Two bosons on a ring with a barrier

Two bosons (ħ = m = 1) move in the continuum on a ring of circumference 4, with −2 ≤ x ≤ 2, in the potential v(x) = 0.2χ[−0.5, 0.5], where χ is 1 on its interval and 0 elsewhere. They have the Gaussian repulsion w(r) = exp(−4r²) along the chord r = (4/π)|sin(πΔx/4)|. E is the lowest level without flux. What does a flux Φ of half a quantum do?

Bounds, including those on w and one-particle levels, are rounded outwards (lower ones down, upper ones up). Gaps come from the printed numbers.

The lowest one-particle levels are:
Φ | orbital | free wavenumber | energy to first order in v | certified at least
0 | 1 | 0 | 0 + 0.050 | 0.046
0 | 2, 3 | ±(1/2)π | 1.234 + 0.050 ± 0.032 | 1.251, 1.317
½ | 1, 2 | ±(1/4)π | 0.308 + 0.050 ± 0.045 | 0.313, 0.400
Dropping w gives E ≥ 2 × 0.046 = 0.092, and w ≥ w(4/π) ≥ 0.001 raises that to 0.093.

A preliminary trial state gives E ≤ 0.3. Bazley's inequality w ≥ P[P(w + c)⁻¹P]⁻¹P − c holds for any projection P and shift c > 0. If P keeps the orbital products with energy under the cutoff 0.3 + c, all others stay at or above 0.3, and a finite matrix gives the bound. For the orbitals (1,1) alone, ⟨w⟩ ≈ 0.234 would become 1/0.8562 − 1 ≈ 0.168 at c = 1. The cutoff 1.3 keeps (1,1) and (1,2), where 1/(w + 1) ≈ [[0.856, 0], [0, 0.744]]. From unrounded entries and orbital energies, H becomes [[0.2608, 0], [0, 1.6415]], which gives 0.260. The final trial state's main configurations in the first eight orbitals have these uncertified weights.
orbitals | energy | in that matrix's lowest state | in the final trial state
(1,1) | 2 × 0.046 = 0.092 | 1.0000 | 0.9891
(2,2) | 2 × 1.251 = 2.502 | left out | 0.0056
(3,3) | 2 × 1.317 = 2.634 | left out | 0.0047
(1,3) | 0.046 + 1.317 = 1.363 | left out | 0.0003
all others | – | under 0.0005 | 0.0003

Rayleigh–Ritz gives upper bounds, and gaps are relative to w's effect, 0.205.
c | cutoff | states | lower | upper | gap | time
1 | 1.3 | 2 | 0.260 | 0.328 | 33% | 40 ms
3 | 3.3 | 6 | 0.2920 | 0.2987 | 3.3% | 20 ms
10 | 10.3 | 15 | 0.29643 | 0.29679 | 0.18% | 20 ms
30 | 30.3 | 38 | 0.296630 | 0.296644 | 0.0068% | 20 ms
So 0.296630 ≤ E ≤ 0.296644. The trial state has ⟨w⟩ ≈ 0.176 and largest natural occupations 1.979, 0.011, 0.010, under 0.001.

The same method encloses the other state.
state | bound without w | main orbitals and weight | lower | upper | minus E
lowest level at Φ = ½ | 0.626 | (1,1), 80% | 0.880072 | 0.880085 | [0.583428, 0.583455]
The flux raises the ground state by between 0.583428 and 0.583455.

Other repulsions give:
w | ground state at Φ = 0 | at Φ = ½ | shift
0.1 exp(−4r²) | [0.11591, 0.11593] | [0.65877, 0.65878] | [0.54284, 0.54287]
0.25 exp(−4r²) | [0.14938, 0.14939] | [0.70385, 0.70387] | [0.55446, 0.55449]
0.5 exp(−4r²) | [0.20204, 0.20206] | [0.77078, 0.77080] | [0.56872, 0.56876]
1.5 exp(−4r²) | [0.37853, 0.37856] | [0.96729, 0.96732] | [0.58873, 0.58879]